Testing the textbook uncertainty estimate for a Mie (8, 4) potential in three dimensions

(a) A particle in three dimensions has H = −∇² + V with V = 400/r⁸ − 800/r⁴ (ħ²/2m = 1). E₀ is its lowest energy. The kinetic energy here is at least (9/4)/⟨r²⟩. Let C be the minimum over s > 0 of F = 9/(4s²) + V(s). Prove or refute the claim E₀ ≥ C.
(b) E₀ is its lowest energy with angular momentum ℓ = 1. The kinetic energy here is at least (25/4)/⟨r²⟩. Let C be the minimum over s > 0 of F = 25/(4s²) + V(s). The rest is as in (a).
(c) E₀ is its lowest energy with angular momentum ℓ = 3. The kinetic energy here is at least (81/4)/⟨r²⟩. Let C be the minimum over s > 0 of F = 81/(4s²) + V(s). The rest is as in (a).

Bounds, including those on C, are rounded outwards (lower ones down, upper ones up). Gaps and percentages come from the rounded numbers as printed.

(a) The ground state has no node, so work among radial states. Here ∇²ψ = ψ″ + 2ψ′/r, with weight r².

Jensen's inequality would settle it if V were convex in r², but −800/r⁴ is concave in it. Here F = 9/(4s²) − 800/s⁴ + 400/s⁸, and
  s⁸(F + 398) = 398s⁸ + 9s⁶/4 − 800s⁴ + 400 = (s² − 1)²(398s⁴ + 3193s²/4 + 6351/16) + (25/16)(s² − 7/5)² ≥ 0
while F(1) = 9/4 − 800 + 400 = −1591/4 < −397.7. So C is at most that, and at least −398.

For real W(r), integrating ‖ψ′ + Wψ‖² by parts gives H = A†A + U, with A = d/dr + W and U = V + div W − W², where div W = W′ + 2W/r (it is enough to treat ψ that vanish near r = 0). As A†A ≥ 0, E₀ ≥ inf U, and a number lies under U if the difference can be written with no negative term. With W = b + a/r⁴, U = −b² + 2b/r − (2ab + 800)/r⁴ − 2a/r⁵ + (400 − a²)/r⁸, and inf U is largest near a = −19.5 and b = 18.1. For W = 18 − 39/(2r⁴),
  div W = 36/r + 39/r⁵ and W² = 324 − 702/r⁴ + 1521/(4r⁸)
  U = −324 + 36/r − 98/r⁴ + 39/r⁵ + 79/(4r⁸)
  r⁸(U + 328) = 4r⁸ + 36r⁷ − 98r⁴ + 39r³ + 79/4 = (r − 1)²(4r⁶ + 44r⁵ + 84r⁴ + 124r³ + 66r² + 47r + 1) + 27(r − 5/6)² ≥ 0
so E₀ ≥ −328. That exceeds C, so the claim is true here.

Upper bound. The mean energy of any trial state is at least E₀. Take ψ = φ = r^(79/2) e^(−37r²/2), so that ψ′/φ = 79/(2r) − 37r. Averaging over the normalized φ², ⟨rⁿ⁺²⟩/⟨rⁿ⟩ = (n + 82)/74, so ⟨1/r⁸⟩ = 50653/59280, ⟨1/r⁴⟩ = 1369/1560, ⟨1/r²⟩ = 37/40 and ⟨r²⟩ = 41/37. Then
  kinetic = ⟨1369r² − 2923 + 6241/(4r²)⟩ = 1517 − 2923 + 230917/160 = 5957/160
  potential = ⟨−800/r⁴ + 400/r⁸⟩ = −27380/39 + 253265/741 = −6845/19
and E₀ ≤ 5957/160 − 6845/19 < −323.0.

So −328.0 ≤ E₀ ≤ −323.0, a gap of 6.7% of the zero-point energy (75.1). Numerically (uncertified) E₀ ≈ −324.91. On the same scale the lower bound misses it by 4.1%, and the upper by 2.5%. C ≈ −397.75 lies below the numerical E₀ by 97% of that scale.

(b) Writing ψ = rYf(r), with Y a spherical harmonic, makes f a radial function in 5 dimensions, with ∇²f = f″ + 4f′/r and weight r⁴.

Jensen's inequality would settle it if V were convex in r², but −800/r⁴ is concave in it. Here F = 25/(4s²) − 800/s⁴ + 400/s⁸, and
  s⁸(F + 3151/8) = 3151s⁸/8 + 25s⁶/4 − 800s⁴ + 400 = (s² − 1)²(3151s⁴/8 + 794s² + 328) + (529/8)(s² − 24/23)² ≥ 0
while F(1) = 25/4 − 800 + 400 = −1575/4 < −393.7. So C is at most that, and at least −3151/8 > −393.9.

For real W(r), integrating ‖f′ + Wf‖² by parts gives H = A†A + U, with A = d/dr + W and U = V + div W − W², where div W = W′ + 4W/r (it is enough to treat f that vanish near r = 0). With W = b + a/r⁴, U = −b² + 4b/r − (2ab + 800)/r⁴ + (400 − a²)/r⁸, and inf U is largest near a = −18.5 and b = 18.1. For W = 18 − 37/(2r⁴),
  div W = 72/r and W² = 324 − 666/r⁴ + 1369/(4r⁸)
  U = −324 + 72/r − 134/r⁴ + 231/(4r⁸)
  r⁸(U + 657/2) = 9r⁸/2 + 72r⁷ − 134r⁴ + 231/4 = (r − 1)²(9r⁶/2 + 81r⁵ + 315r⁴/2 + 234r³ + 353r²/2 + 119r + 91/2) + 16(r − 7/8)² ≥ 0
so E₀ ≥ −657/2 = −328.5. That exceeds C, so the claim is true here.

Upper bound. Take f = φ = r^(77/2) e^(−37r²/2), so that f′/φ = 77/(2r) − 37r. Averaging over the normalized φ², ⟨rⁿ⁺²⟩/⟨rⁿ⟩ = (n + 82)/74, so ⟨1/r⁸⟩ = 50653/59280, ⟨1/r⁴⟩ = 1369/1560, ⟨1/r²⟩ = 37/40 and ⟨r²⟩ = 41/37. Then
  kinetic = ⟨1369r² − 2849 + 5929/(4r²)⟩ = 1517 − 2849 + 219373/160 = 6253/160
  potential = ⟨−800/r⁴ + 400/r⁸⟩ = −27380/39 + 253265/741 = −6845/19
and E₀ ≤ 6253/160 − 6845/19 < −321.1.

So −328.5 ≤ E₀ ≤ −321.1, a gap of 9.6% of the height above the bottom of the well (76.9). Numerically (uncertified) E₀ ≈ −323.06. On the same scale the lower bound misses it by 7.1%, and the upper by 2.5%. C ≈ −393.76 lies below the numerical E₀ by 92% of that scale.

(c) Writing ψ = r³Yf(r), with Y a spherical harmonic, makes f a radial function in 9 dimensions, with ∇²f = f″ + 8f′/r and weight r⁸.

Jensen's inequality would settle it if V were convex in r², but −800/r⁴ is concave in it. Here F = 81/(4s²) − 800/s⁴ + 400/s⁸, and
  s⁸(F + 380) = 380s⁸ + 81s⁶/4 − 800s⁴ + 400 = (s² − 1)²(380s⁴ + 3121s²/4 + 159/16) + (5929/16)(s² − 79/77)² ≥ 0
while F(1) = 81/4 − 800 + 400 = −1519/4 < −379.7. So C is at most that, and at least −380.

For real W(r), integrating ‖f′ + Wf‖² by parts gives H = A†A + U, with A = d/dr + W and U = V + div W − W², where div W = W′ + 8W/r (it is enough to treat f that vanish near r = 0). With W = b/r + a/r², U = (7b − b²)/r² + (6a − 2ab)/r³ − (a² + 800)/r⁴ + 400/r⁸, and inf U is largest near a = −69.0 and b = 70.9. For W = 70/r − 68/r²,
  div W = 490/r² − 408/r³ and W² = 4900/r² − 9520/r³ + 4624/r⁴
  U = −4410/r² + 9112/r³ − 5424/r⁴ + 400/r⁸
  r⁸(U + 976/3) = 976r⁸/3 − 4410r⁶ + 9112r⁵ − 5424r⁴ + 400 = r(r − 1)²[r(r − 3/2)²(976r²/3 + 4880r/3 + 714) + (226/3)(r − 3)² + 253r/6 + 122] + 400(r − 1)² + 10r²/3 ≥ 0
so E₀ ≥ −976/3 > −325.4. That exceeds C, so the claim is true here.

Upper bound. Take f = φ = r^(73/2) e^(−37r²/2), so that f′/φ = 73/(2r) − 37r. Averaging over the normalized φ², ⟨rⁿ⁺²⟩/⟨rⁿ⟩ = (n + 82)/74, so ⟨1/r⁸⟩ = 50653/59280, ⟨1/r⁴⟩ = 1369/1560, ⟨1/r²⟩ = 37/40 and ⟨r²⟩ = 41/37. Then
  kinetic = ⟨1369r² − 2701 + 5329/(4r²)⟩ = 1517 − 2701 + 197173/160 = 7733/160
  potential = ⟨−800/r⁴ + 400/r⁸⟩ = −27380/39 + 253265/741 = −6845/19
and E₀ ≤ 7733/160 − 6845/19 < −311.9.

So −325.4 ≤ E₀ ≤ −311.9, a gap of 16% of the height above the bottom of the well (86.2). Numerically (uncertified) E₀ ≈ −313.84. On the same scale the lower bound misses it by 13%, and the upper by 2.3%. C ≈ −379.81 lies below the numerical E₀ by 77% of that scale.